100 spins with all-to-all anisotropic exchange: bounds from sums of squares

100 spins ½ in a fully symmetric state have ferromagnetic couplings along x and ferromagnetic ones along y, in a field (0, 0, 200). On the 101 states of S = 50, with [S_x, S_y] = iS_z,
H = −2 S_x² − S_y² − 200 S_z.
Bound the lowest eigenvalue E.

Bounds are rounded outwards (lower ones down, upper ones up). Gaps and percentages come from the printed numbers, unless stated otherwise.

A coherent state along the unit vector n has ⟨S_x²⟩ = 2475 n_x² + 25, so ⟨H⟩ = −4950 n_x² − 2475 n_y² − 10000 n_z − 75. At n = (0, 0, 1), E ≤ −10075.0. At the unrounded minimum the curvatures of ⟨H⟩/S are 2.000 and 101.0, so harmonic fluctuations would lower its −10075.00 by (√101.0 − √2.000)²/4, to −10093.64 (uncertified). With m the projection on the unrounded best n, the states m = 49 and 48 lie 51.5 and 106 above m = 50, and |⟨50|H|48⟩| ≈ 35.2. Mixing m ≥ 48 gives E ≤ −10085.61, m ≥ 46 gives E ≤ −10088.78, m ≥ 42 gives E ≤ −10090.04 and m ≥ 34 gives E ≤ −10090.11.

Berezin–Lieb. H is an integral over coherent-state projectors, which resolve the identity, of a function found by S_x → 51 n_x and S_x² → 51·51.5 n_x² − 25.5. So E is at least that function's minimum on the sphere. The function is −5253 n_x² − 2626.5 n_y² − 10200 n_z + 76.5. Adding 5253 (n² − 1) and completing squares, E ≥ 76.5 − 5253 − 5100²/5253 ≥ −10128.0.

Real squares. Adding 2 times the Casimir S_x² + S_y² + S_z² = 2550 gives H + 5100 = S_y² + 2 S_z² − 200 S_z. Completing each square, E ≥ −5100 − 100²/2 ≥ −10100.0. Equality would need the sharp values S_y = 0 and S_z = 50, against ΔS_x ΔS_y ≥ |⟨S_z⟩|/2 = 25.

Complex squares are positive too, and bring in the commutators:
A = 0.035 S_x + 0.19 iS_y, A†A = 0.001225 S_x² + 0.0361 S_y² − 0.00665 S_z,
B = 2.035 S_z − 99.905, B†B = 4.141225 S_z² − 406.61335 S_z + 9981.009025.
With 2.035 times the Casimir,
H + 5189.25 = 0.035 S_x² + 1.035 S_y² + 2.035 S_z² − 200 S_z = A†A/0.035 + B†B/2.035 + r S_y² − 99.905²/2.035,
where r = 1.035 − 0.19²/0.035 ≈ 0.0036 > 0. So E ≥ −5189.25 − 99.905²/2.035 ≥ −10093.93.

Diagonalization gives E ≤ −10090.1142, which is about 15.1 below the best coherent state's −10075.00. Gaps are shares of that 15.1. The ground state's unrounded moments give ⟨A†A/0.035⟩ ≈ 0.97, ⟨B†B/2.035⟩ ≈ 2.8 and ⟨r S_y²⟩ ≈ 0.025. The harmonic estimate is too low by 23%. The best sums of squares of polynomials of degree d in the spin give these bounds, beside the (uncertified) moments of their dual solutions. Each row has its own certificate, which isn't printed, so d = 1 can beat the rounded squares above.
d | operators | E ≥ | gap | ⟨S_x²⟩ | ⟨S_y²⟩ | ⟨S_z²⟩ | ⟨S_z⟩ | time
1 | 4 | −10093.9063 | 25% | 134.32 | 4.49 | 2411.20 | 49.10 | 30 ms
2 | 9 | −10090.1249 | 0.071% | 89.42 | 7.03 | 2453.56 | 49.52 | 70 ms
3 | 16 | −10090.1144 | 0.0013% | 89.13 | 7.04 | 2453.83 | 49.52 | 0.2 s
exact | – | −10090.1143 | – | 89.13 | 7.04 | 2453.83 | 49.52 | –

For other spins, with the linear terms multiplied by S/50, the energy, that scale and each method's gap are below. The row S = 50 uses the figures above, and the others unrounded ones.
S | E ≤ | scale | Berezin–Lieb | real squares | d = 1 | d = 2
25/2 | −646.4 | 2.65 | 478% | 136% | 58% | 0.040%
25 | −2544.0 | 6.50 | 329% | 92% | 37% | 0.060%
50 | −10090.1 | 15.1 | 251% | 65% | 25% | 0.071%
100 | −40183.8 | 33.8 | 204% | 48% | 17% | 0.17%